At which order in the interaction does each density-matrix bound fail? NS₂⁺, (12e, 10o)

The model geometry is linear, with these bond lengths in Å: each N–S 1.50. H is the Coulomb Hamiltonian of 12 electrons in the 10 active orbitals of a ¹Ag CASSCF/cc-pVTZ solution, with 13 inner orbitals (5 ag, 1 b₂g, 1 b₃g, 4 b₁u, 1 b₂u, 1 b₃u) kept full. The orbitals listed are the canonical Hartree–Fock orbitals of this H. This finite model is defined by its integrals in double precision, and its lower bounds say nothing about the continuum.

Orbitals (D2h labels; main atomic weights):
1 (ag): σ(N–S); N 2s 58%, S 3p 36%
2 (b₁u): σ(N–S); N 2p 57%, S 3p 41%
3 (b₂u), 4 (b₃u): π(N–S); N 2p 60%, S 3p 38%
5 (b₂g), 6 (b₃g): nonbonding π; S 3p 99%
7 (b₂u), 8 (b₃u): π*(N–S); S 3p 60%, N 2p 39%
9 (ag): σ*(N–S); S 3p 56%, N 2s 31%
10 (b₁u): σ*(N–S); S 3p 50%, N 2p 31%

The determinant Φ with occupations |2222220000⟩ lies at −849.1818 hartree. E is H's lowest singlet eigenvalue, in millihartree (mEh) from there, and −E will be called the correlation energy. Now let F be Φ's Fock operator and H(λ) = F + λ(H − F), with integrals again in double precision. E(λ) is its lowest singlet eigenvalue minus ⟨Φ|H(λ)|Φ⟩. How do the lower bounds on E(λ)/λ² depend on λ?

Energy bounds are rounded outwards (lower ones down, upper ones up). The gaps and percentages that follow come from the printed numbers.

⟨H⟩ is linear in the one- and two-electron density matrices (the moments), so its minimum under conditions that every state obeys is a lower bound, here certified in interval arithmetic. The minimizing moments are called the optimum. With annihilators a, occupations n = a†a and their total N, ⟨B†B⟩ ≥ 0 for any linear combination B of monomials aa (D), a†a† (Q) or a†a (G). For aaa (T1) or a†aa (T2), the three-electron terms cancel in ⟨B†B + BB†⟩ ≥ 0. The moments are spin-invariant, and obey the sum rules ⟨X(N − 12)⟩ = ⟨XS_z⟩ = 0 for X = 1 or a†a.

The orbital energies are −1315, −1038, −871, −871, −611, −611, −201, −201, 186, 437 mEh. As λ → 0, E/λ² tends to the MP2 energy. In it, moving electrons i,j → a,b gives −c(x² + y² − xy)/Δ, with the repulsion integrals x = (i,a|j,b) and y = (i,b|j,a), the rise Δ in orbital energies, and c = 1, 2 or 4 orderings of the indices. The largest terms are:
5,6 → 7,8: (5,7|6,8) = −9 and (5,8|6,7) = −84, so −4×(9² + 84² − 9×84)/820 = −31.1
3,4 → 7,8: (3,7|4,8) = −90 and (3,8|4,7) = −11, so −4×(90² + 11² − 90×11)/1340 = −21.6
2,3 → 7,10: (2,7|3,10) = −8 and (2,10|3,7) = −95, so −4×(8² + 95² − 8×95)/2145 = −15.5
2,4 → 8,10: (2,8|4,10) = 8 and (2,10|4,8) = 95, so −4×(8² + 95² − 8×95)/2145 = −15.5
5,5 → 8,8: (5,8|5,8) = 102, so −102²/820 = −12.7
6,6 → 7,7: (6,7|6,7) = 102, so −102²/820 = −12.7
1,3 → 7,9: (1,7|3,9) = 24 and (1,9|3,7) = 87, so −4×(24² + 87² − 24×87)/2171 = −11.2
From unrounded integrals, all terms add up to −193.11 (uncertified).

Bounds on E/λ², from above by the numerically exact full-CI state Ψ, with each gap as a share of that correlation energy. Pauli caps each spin orbital at one electron, and – was not solved.
λ | weight of Φ | upper | D+Pauli | DQ | DG | DQG | DQG+T1 | DQG+T1+T2
1/32 | 0.99986 | −192.59 | −172868 (89660%) | −1040 (440%) | −230.0 (19%) | −205.02 (6.5%) | −198.57 (3.1%) | –
1/16 | 0.99944 | −192.11 | −88094 (45756%) | −1042 (442%) | −230.0 (20%) | −204.69 (6.5%) | −198.20 (3.2%) | –
1/8 | 0.9978 | −191.2582 | −45572 (23727%) | −1046 (447%) | −230.2 (20%) | −204.23 (6.8%) | −197.63 (3.3%) | −191.2685 (0.0054%)
1/4 | 0.9913 | −189.9574 | −24010 (12540%) | −1057 (456%) | −231.2 (22%) | −204.01 (7.4%) | −197.14 (3.8%) | −190.0122 (0.029%)
1/2 | 0.9651 | −188.883 | −12860 (6708%) | −1100 (482%) | −234.8 (24%) | −206.08 (9.1%) | −198.57 (5.1%) | −189.185 (0.16%)
1 | 0.850 | −192.71 | −6996 (3530%) | −1266 (557%) | −251.4 (30%) | −220.3 (14%) | −211.53 (9.8%) | −194.81 (1.1%)
2 | 0.068 | −244.1 | −4223 (1630%) | −1471 (503%) | −354.0 (45%) | −301.3 (23%) | −293.6 (20%) | −269.8 (11%)
−1/2 | 0.9582 | −206.911 | −22471 (10760%) | −1120 (441%) | −244.8 (18%) | −225.29 (8.9%) | −217.10 (4.9%) | −207.433 (0.25%)
−1 | 0.789 | −232.65 | −12233 (5158%) | −2056 (784%) | −307.9 (32%) | −281.6 (21%) | −262.1 (13%) | −237.61 (2.1%)
seconds at λ = 1 | – | – | 0.2 | 0.2 | 0.3 | 0.3 | 0.9 | 5.5

If a gap in E goes as λᵖ, then doubling λ multiplies the gap in E/λ² by 2ᵖ⁻².
conditions | λ | p
D+Pauli | 1/32 to 1/16 | 2 + log₂(87901.89/172675.41) = 1.0
DQ | 1/32 to 1/16 | 2 + log₂(849.89/847.41) = 2.0
DG | 1/32 to 1/16 | 2 + log₂(37.89/37.41) = 2.0
DQG | 1/32 to 1/16 | 2 + log₂(12.58/12.43) = 2.0
DQG+T1 | 1/32 to 1/16 | 2 + log₂(6.09/5.98) = 2.0
DQG+T1+T2 | 1/8 to 1/4 | 2 + log₂(0.0548/0.0103) = 4.4
To judge by these couplings: D+Pauli fails already at first order; DQ, DG, DQG and DQG+T1 get the second-order (MP2) term wrong; DQG+T1+T2 has an error that falls much faster than λ².

An eigenvalue is the least value of a condition's mean square over B with coefficients of norm 1. These are uncertified, like the moments below (– if above −10⁻⁵).
λ | 1/8 | 1/4 | 1/2 | 1 | 2 | −1/2 | −1
G at the DQ optimum | −0.059 | −0.21 | −0.66 | −1.8 | −2.5 | −0.60 | −2.3
T1 at the DQG optimum | −0.00009 | −0.00041 | −0.0023 | −0.015 | −0.065 | −0.0016 | −0.012
T2 at the DQG optimum | −0.00011 | −0.00050 | −0.0025 | −0.016 | −0.16 | −0.0026 | −0.031

At λ = 1/4, the DQ optimum violates G, for example on orbitals 9, 10 [σ*(N–S)]. Take B₁ = a†₁₀↑a₉↓ and B₂ = a†₉↑a₁₀↓.
rounded mean of | Ψ | DQ
B₁†B₁ = n₉↓(1−n₁₀↑) = n₉↓ − n₉↓n₁₀↑ | 0.001 | 0.001
B₂†B₂ = (1−n₉↑)n₁₀↓ = n₁₀↓ − n₉↑n₁₀↓ | 0.001 | −0.002
B₁†B₂ = a†₉↓a₁₀↑a†₉↑a₁₀↓ = −a†₉↑a†₉↓a₁₀↓a₁₀↑ | 0.000 | −0.006
The last column's −0.002 for B₂ is already impossible, and the cross term makes it worse. For B = B₁ + B₂, ⟨B†B⟩ = 0.001 − 0.002 − 2×0.006 = −0.013, against 0.002 in Ψ.

At λ = 1/4, the DQG optimum violates T1, for example on orbitals 1, 2 [σ(N–S)] and 10 [σ*(N–S)]. For B = a₁₀↑a₂↑a₁↓ (braces are anticommutators), {B†, B} = n₁↓n₂↑n₁₀↑ + (1−n₁↓)(1−n₂↑)(1−n₁₀↑) = 1 − n₁↓ − n₂↑ − n₁₀↑ + n₁↓n₂↑ + n₁↓n₁₀↑ + n₂↑n₁₀↑ has the mean 0.00007 in Ψ, but −0.00018 in that optimum.

At λ = 1/4, the DQG optimum violates T2, for example on orbitals 1, 2 [σ(N–S)] and 9, 10 [σ*(N–S)]. Take B₁ = a†₉↓a₁₀↓a₁↑ and B₂ = a†₁↓a₂↓a₁↑.
rounded mean of | Ψ | DQG
{B₁†, B₁} = n₁↑(1−n₉↓)n₁₀↓ + (1−n₁↑)n₉↓(1−n₁₀↓) = n₉↓ − n₁↑n₉↓ + n₁↑n₁₀↓ − n₉↓n₁₀↓ | 0.00069 | 0.00045
{B₂†, B₂} = n₁↑(1−n₁↓)n₂↓ + (1−n₁↑)n₁↓(1−n₂↓) | 0.00048 | 0.00018
{B₁†, B₂} = [n₁↑ + (1−n₁↑)]a†₁↓a†₁₀↓a₉↓a₂↓ = a†₁↓a†₁₀↓a₉↓a₂↓ | 0.00049 | 0.00047
In the last column the cross term's size exceeds the Cauchy–Schwarz limit √(0.00045×0.00018) = 0.00028. For B = B₁ − B₂, ⟨B†B + BB†⟩ = 0.00045 + 0.00018 − 2×0.00047 = −0.00031, against 0.00019 in Ψ.

At λ = 2, the DQ optimum violates G, for example on orbitals 1, 2 [σ(N–S)] and 9 [σ*(N–S)]. Take B₁ = a†₉↑a₂↑ and B₂ = a†₁↑a₂↑.
rounded mean of | Ψ | DQ
B₁†B₁ = n₂↑(1−n₉↑) = n₂↑ − n₂↑n₉↑ | 0.814 | 0.019
B₂†B₂ = (1−n₁↑)n₂↑ = n₂↑ − n₁↑n₂↑ | 0.089 | −0.067
B₁†B₂ = −n₂↑a†₁↑a₉↑ | 0.019 | 0.421
The last column's −0.067 for B₂ is already impossible, and the cross term makes it worse. For B = B₁ − B₂, ⟨B†B⟩ = 0.019 − 0.067 − 2×0.421 = −0.890, against 0.865 in Ψ.

At λ = −1, the DG optimum violates Q, for example on orbitals 3, 4 [π(N–S)] and 5, 6 [nonbonding π]. Take B₁ = a†₃↑a†₅↑ and B₂ = a†₄↑a†₆↑.
rounded mean of | Ψ | DG
B₁†B₁ = (1−n₃↑)(1−n₅↑) = 1 − n₃↑ − n₅↑ + n₃↑n₅↑ | 0.003 | −0.002
B₂†B₂ = (1−n₄↑)(1−n₆↑) = 1 − n₄↑ − n₆↑ + n₄↑n₆↑ | 0.003 | −0.002
B₁†B₂ = a₅↑a₃↑a†₄↑a†₆↑ = a†₄↑a†₆↑a₅↑a₃↑ | −0.003 | 0.012
The last column's −0.002 for B₁ is already impossible, and the cross term makes it worse. For B = B₁ − B₂, ⟨B†B⟩ = −0.002 − 0.002 − 2×0.012 = −0.028, against 0.012 in Ψ.

The DQ gap is 18 times the DG gap with repulsion (λ = 1), and 24 times it with attraction (λ = −1).